Stability against breakup of a biexciton with hole masses 3 and 1 and electron mass 10 in a plane

Four point charges move in a continuous plane, with H = Σ pᵢ²/2mᵢ + Σᵢ<ⱼ qᵢqⱼ/rᵢⱼ and ħ = 1. Particles 1 to 4 have charges −1, −1, +1, +1 and masses 10, 10, 3, 1. E is the bottom of the spectrum, at zero total momentum, with identical particles symmetric in space. Labels such as 13 name groups of particles. Is there a bound state, and by how much?

All bounds are rounded outwards (lower ones down, upper ones up), with T and the required −V rounded up. Percentages come from the printed numbers and, except the first trial function's, are rounded down.

By the HVZ theorem the continuum starts at the lowest breakup into two fragments. A trial energy proves binding only against lower bounds on those. A fragment with no attraction counts as 0, and a pair with attraction −g/r and ν = 1/mᵢ + 1/mⱼ has −2g²/ν. Triples are bounded below by a verified local energy (Barta) or by their pairs. Upper bounds come from Gaussians or from their own breakups. Rounded outwards:
13, 23: g = 1, ν = 13/30, energy [−4.6154, −4.6153]
14, 24: g = 1, ν = 1.1, energy [−1.8182, −1.8181]
123: [−5.3774, −5.3460], at least 15% below its pair 13
124: [−2.2270, −2.2099], at least 21% below its pair 14
134, 234: [−4.6232, −4.6153], not shown to be below its pair 13

The breakups, up to symmetry, are:
fragments | their charges | energy
13 + 24 | 0, 0 | [−6.4336, −6.4334]
123 + 4 | −1, +1 | [−5.3774, −5.3460]
134 + 2 | +1, −1 | [−4.6232, −4.6153]
124 + 3 | −1, +1 | [−2.2270, −2.2099]
12 + 34 | −2, +2 | 0
The lowest is 13 + 24.

A first trial function is exp(−Σ aᵢⱼrᵢⱼ²), with a₁₃ = a₂₃ = 3.6, a₁₄ = a₂₄ = 0.56 and the rest zero. Its kinetic energy is Σaν ≈ (2 × 3.6 × 13/30 + 2 × 0.56 × 1.1) ≈ 4.35. Each ⟨1/r⟩ is √(2π/Ω), where Ω is the pair's resistance in a network of conductances aᵢⱼ: Ω₁₂ = 0.4808, Ω₁₃ = Ω₂₃ = 0.2591, Ω₁₄ = Ω₂₄ = 1.013, Ω₃₄ = 1.032. The potential energy is 3.615 − 2 × 4.924 − 2 × 2.490 + 2.467 ≈ −8.75. The total, about −4.40, is 32% short of −6.4336.

Sums of such Gaussians, symmetrized and with every aᵢⱼ locally optimized as a random search adds terms, under a growing cap on their widths, give in ball arithmetic the upper bounds U. Margins are relative, and rounded down.
Gaussians | U | margin below −6.4336 | seconds
1 | −5.40 | −16.1% | 0.03
3 | −6.52 | 1.34% | 0.09
8 | −7.08 | 10.0% | 0.3
20 | −7.2478 | 12.6% | 1.0
60 | −7.2797 | 13.1% | 2.6
200 | −7.2821 | 13.1% | 11

U first passes −6.4336 with three Gaussians. The system is bound, by at least 0.848. A separate splitting of H into triples gives E ≥ −8.502, so the binding energy is at most 2.07.

In the last trial state (⟨1/r⟩ is rounded so as to raise the energy, and ⟨r⟩ is uncertified):
pairs | qᵢqⱼ | ⟨1/r⟩ | ⟨r⟩ | ⟨r⟩ of the pair alone
12 | +1 | 3.2292 | 0.431 | –
13, 23 | −1 | 6.9078 | 0.312 | 0.217
14, 24 | −1 | 3.2458 | 0.587 | 0.550
34 | +1 | 2.5140 | 0.650 | –
Its potential energy is thus V ≤ −14.564, and its kinetic energy is found to be T ≤ 8.1959/m₁ + 8.1959/m₂ + 11.512/m₃ + 1.8058/m₄. For other masses the same state, best dilated, gives E ≤ −V²/(4T). That proves binding if it's below each breakup whose fragments don't have opposite charges, since a 1/r tail binds any that do. For example:
change | T | E ≤ | those breakups ≥ | verdict
m₁ × 0.8 | 7.4873 | −7.082 | −6.394 (14 + 23) | bound
m₁ × 1.25 | 7.1184 | −7.449 | −6.657 (13 + 24) | bound
m₃ × 0.8 | 8.2417 | −6.434 | −5.690 (13 + 24) | bound
m₃ × 1.25 | 6.5149 | −8.139 | −7.273 (13 + 24) | bound
m₄ × 0.8 | 7.7338 | −6.856 | −6.097 (13 + 24) | bound
m₄ × 1.25 | 6.9212 | −7.661 | −6.838 (13 + 24) | bound
m₁ and m₂ × 0.8 | 7.6922 | −6.893 | −6.142 (13 + 24) | bound
m₁ and m₂ × 1.25 | 6.9545 | −7.624 | −6.691 (13 + 24) | bound
At the original masses it's enough that −V ≥ 13.690 > √(4 × 7.2824 × 6.4336). The repulsions add up to at most 5.744 and can only raise thresholds, so they could all be 15% stronger.